Two unequal rooms joined by three doors

The hard box 0 < x < 15, 0 < y < 10 has a thin hard wall at x = 8, open for 0 < y < 1, 4 < y < 5 and 7 < y < 10. Bound the lowest levels of the continuum −∇².

Bounds, including those on the lowest level's shift, are rounded outwards (lower ones down, upper ones up). Gaps, percentages and the shift come from the printed numbers.

Without the wall, the first levels are 13π²/900 = 0.1426 and π²/36 = 0.2742. With the doors shut, the first is 41π²/1600 = 0.2529086. At energy E, the mode sin qy with q = mπ/10 has κ = √(q² − E), and with unit value at the wall and zero at both ends, its slope drops there by D = κ(coth 8κ + coth 7κ).

Weinstein's method lowers the levels by relaxing ψ = 0 on the wall to the single condition ∫gψ dy = 0. Take g = 1 on (1, 1.25), 3 on (1.25, 3.75), 12 on (3.75, 4), 11 on (5, 5.25), 5 on (5.25, 6.75) and 12 on (6.75, 7), so that G = ∫g sin qy dy = [cos(q) + 2 cos(5q/4) + 9 cos(15q/4) − 12 cos(4q) + 11 cos(5q) − 6 cos(21q/4) + 7 cos(27q/4) − 12 cos(7q)]/q. At E = 0.246:

m | κ | D | G | G²/D ≤
1 | 0.383802i | −6.168 | 20.376 | −67.31
2 | 0.38573 | 0.7766 | 1.6295 | 3.42
3 | 0.8014 | 1.603 | −3.277 | 6.70
4 | 1.1546 | 2.309 | 5.959 | 15.38
5 | 1.4904 | 2.981 | −3.077 | 3.18
6 | 1.8185 | 3.637 | −3.987 | 4.38
7 | 2.1425 | 4.285 | 3.438 | 2.76
8 | 2.464 | 4.928 | −0.727 | 0.11
9 | 2.7836 | 5.567 | −2.229 | 0.90
10 | 3.102 | 6.204 | −2.469 | 0.99

The later terms add at most 21.19, for a total of at most −8.3. A negative total means that the constraint removes the one level below E, so λ₁ ≥ 0.246. From above, let ψ solve −∇²ψ = Eψ in each room. Across the doors it is piecewise linear, with 0 at the ends and 1 at 0.5, 5 at 4.5, 6 at 7.5 and 6 at 8.5. Its transform is F = [4 sin(q/2) − 2 sin(q) − 10 sin(4q) + 20 sin(9q/2) − 10 sin(5q) − 12 sin(7q) + 12 sin(15q/2) + 4 sin(17q/2)]/q². At E = 0.249:

m | κ | D | F | F²D ≤
1 | 0.38769i | −10.52 | 8.551 | −769.2
2 | 0.3818 | 0.7690 | −8.765 | 59.1
3 | 0.7995 | 1.599 | 7.862 | 98.9
4 | 1.1533 | 2.307 | −8.013 | 148.2
5 | 1.4894 | 2.979 | 4.585 | 62.7
6 | 1.8177 | 3.635 | 3.297 | 39.6
7 | 2.142 | 4.284 | −3.2735 | 46.0
8 | 2.463 | 4.926 | 0.514 | 1.4
9 | 2.783 | 5.566 | 0.148 | 0.2
10 | 3.1017 | 6.203 | 1.6211 | 16.4

The later terms add at most 212.4, for a total of at most −84.3. This has the sign of ∫|∇ψ|² − Eψ², so λ₁ ≤ 0.249. With several functions of each kind the sums become matrices, whose negative eigenvalues count the levels. The first row below starts afresh, with a constant g on each piece of wall and a single hat function in each door, and later rows subdivide these, most finely near the wall's tips.

functions g, ψ | λ₁ | λ₂ | λ₃ | λ₄ | λ₁'s gap/shift | time
2, 3 | 0.2448 to 0.2495 | 0.2913 to 0.2957 | 0.525 to 0.540 | 0.5789 to 0.5863 | 88% | 0.1 s
12, 8 | 0.24715 to 0.24801 | 0.2932 to 0.2941 | 0.5338 to 0.5356 | 0.5825 to 0.5835 | 16% | 0.2 s
22, 19 | 0.24743 to 0.24765 | 0.2935 to 0.2938 | 0.5343 to 0.5348 | 0.5827 to 0.5831 | 4.1% | 0.3 s
44, 44 | 0.247523 to 0.247542 | 0.2936 to 0.2937 | 0.5345 to 0.5346 | 0.5828 to 0.5829 | 0.35% | 0.6 s

The shift of λ₁ from the shut room is 0.005366 to 0.005386, and the table divides by the first. That is 4.9% of what removing the wall would give, with 50% of it open.